Partition function of an Ising spin glass on a random cubic graph

Spins σ = ±1 on sites a to n have H = −ΣJσσ′ over 21 bonds.
J = 1: bf, eh, fg, in, jk
J = −1: ae, am, an, bc, cm, dm, ef, gl, hl, ij, ik, kn
J = 3: dh
J = −3: bd, cg, jl
Bound ln Z at kT = 2.

Bounds are rounded outwards (lower ones down, upper ones up), and the gaps between them come from the printed numbers.

As a trial state, keep only the tree ae, an, bc, bd, bf, cg, cm, dh, ef, ik, in, jk, jl. Correlations multiply along it, with t₁ = tanh(1/2) = 0.4621 and t₃ = tanh(3/2) = 0.9051, so the other bonds' J⟨σσ⟩ are: am via efbc, −t₁⁵; dm via bc, t₁²t₃; eh via fbd, t₁²t₃²; fg via bc, t₁²t₃; gl via cbfeanikj, t₁⁸t₃²; hl via dbfeanikj, −t₁⁷t₃³; ij via k, t₁²; kn via i, t₁². Gibbs–Bogoliubov adds (2t₁² + 2t₁²t₃ + t₁²t₃² − t₁⁵ + t₁⁸t₃² − t₁⁷t₃³)/T to 14 ln 2 + 9 ln cosh(1/2) + 4 ln cosh(3/2), so ln Z ≥ 14.689. Retuning the tree's correlations gives 15.086, with ik moving most, to −0.84.

If a random tree contains each bond with probability ρ, then H is the mean of tree models with couplings J/ρ, and convexity bounds ln Z from above. With the two trees
ae, an, bd, cg, dh, dm, ef, eh, fg, hl, in, jk, jl
am, bc, bd, bf, cg, cm, dh, ef, gl, ij, ik, jl, kn
equally likely, ln Z ≤ 14 ln 2 + 8 ln cosh(1) + 4 ln cosh(3/2) + ln cosh(1/2) ≤ 16.717. Weighting all spanning trees by Π|J| makes ρ = |J| times the effective resistance: it runs from about 0.49 on bc to about 0.91 on jl. The unrounded values give 16.837.

Any n sites can hold Σρ ≤ n − 1, and within that limit the best ρ evens out |J|/ρ. Taking the densest part each time, and then contracting it, gives bd, dh, with Σ|J| = 6 for two tree bonds; then cg, with Σ|J| = 3 for one tree bond; then jl, with Σ|J| = 3 for one tree bond; then the rest, with Σ|J| = 17 for nine tree bonds. So ln Z ≤ 14 ln 2 + 4 ln cosh(3/2) + 9 ln cosh(17/18) ≤ 16.656, whatever the signs.

Splitting Z by the relative signs of some spins merges them into one, which feels the sum of their fields. Each line bounds one branch's ln Z with its own best ρ, after any constant ΣJσσ′/T among the merged spins.
i = k: field 0; −1/2 + 13 ln 2 + 4 ln cosh(3/2) + 6 ln cosh(11/12) + ln cosh(1/2) ≤ 14.284
i = −k: field −2j + 2n; 1/2 + 13 ln 2 + 4 ln cosh(3/2) + 8 ln cosh(1) ≤ 16.403
i = k = j: field −3l; −1/2 + 12 ln 2 + 4 ln cosh(3/2) + 6 ln cosh(11/12) + ln cosh(1/2) ≤ 13.591
i = k = −j: field 3l; −1/2 + 12 ln 2 + 4 ln cosh(3/2) + 6 ln cosh(11/12) + ln cosh(1/2) ≤ 13.591
i = −k = j: field −3l + 2n; −1/2 + 12 ln 2 + 4 ln cosh(3/2) + 7 ln cosh(1) ≤ 14.276
i = −k = −j: field 3l + 2n; 3/2 + 12 ln 2 + 4 ln cosh(3/2) + 7 ln cosh(1) ≤ 16.276
i = k = j = l: field −g − h; −2 + 11 ln 2 + 3 ln cosh(3/2) + 6 ln cosh(11/12) + ln cosh(1/2) ≤ 10.5421
i = k = j = −l: field g + h; 1 + 11 ln 2 + 3 ln cosh(3/2) + 6 ln cosh(11/12) + ln cosh(1/2) ≤ 13.5421
i = k = −j = l: field −g − h; 1 + 11 ln 2 + 3 ln cosh(3/2) + 6 ln cosh(11/12) + ln cosh(1/2) ≤ 13.5421
i = k = −j = −l: field g + h; −2 + 11 ln 2 + 3 ln cosh(3/2) + 6 ln cosh(11/12) + ln cosh(1/2) ≤ 10.5421
i = −k = j = l: field −g − h + 2n; −2 + 11 ln 2 + 3 ln cosh(3/2) + 7 ln cosh(1) ≤ 11.2275
i = −k = j = −l: field g + h + 2n; 1 + 11 ln 2 + 3 ln cosh(3/2) + 7 ln cosh(1) ≤ 14.2275
i = −k = −j = l: field −g − h + 2n; 3 + 11 ln 2 + 3 ln cosh(3/2) + 7 ln cosh(1) ≤ 16.2275
i = −k = −j = −l: field g + h + 2n; 11 ln 2 + 3 ln cosh(3/2) + 7 ln cosh(1) ≤ 13.2275
The table sums Z over these branches and those of further splits, giving each its own retuned tree for the lower bound. The spins are picked greedily for the upper bound, in an untimed search. Gaps are relative to ln Z − 14 ln 2, which by enumeration is 5.741.
spins merged | ln Z ≥ | ln Z ≤ | gap | time
ik | 15.062 | 16.517 | 25% | 0.1 s
ikj | 15.151 | 16.517 | 24% | 0.3 s
ikjl | 15.151 | 16.517 | 24% | 0.5 s
ikjln | 15.145 | 16.547 | 24% | 0.9 s
ikjlne | 15.287 | 16.237 | 17% | 1 s
ikjlnef | 15.345 | 15.984 | 11% | 2 s
ikjlnefd | 15.382 | 15.898 | 9.0% | 4 s

Of two rings of 3 bonds, none is frustrated; of three rings of 4 bonds, none is frustrated. Enumeration gives the levels −25 (×4), −23 (×8), −21 (×20), −19 (×74), … and ln Z = 15.445. Bethe's choice ρ = 1 gives 15.168, which the bounds already show to be too low. At other temperatures, without branching, ln Z is bounded as follows.
T | tree ≥ | exact | reweighted ≤
8 | 10.05 | 10.12 | 10.23
4 | 11.09 | 11.31 | 11.71
1 | 26.60 | 26.74 | 29.91
1/2 | 51.40 | 51.42 | 58.70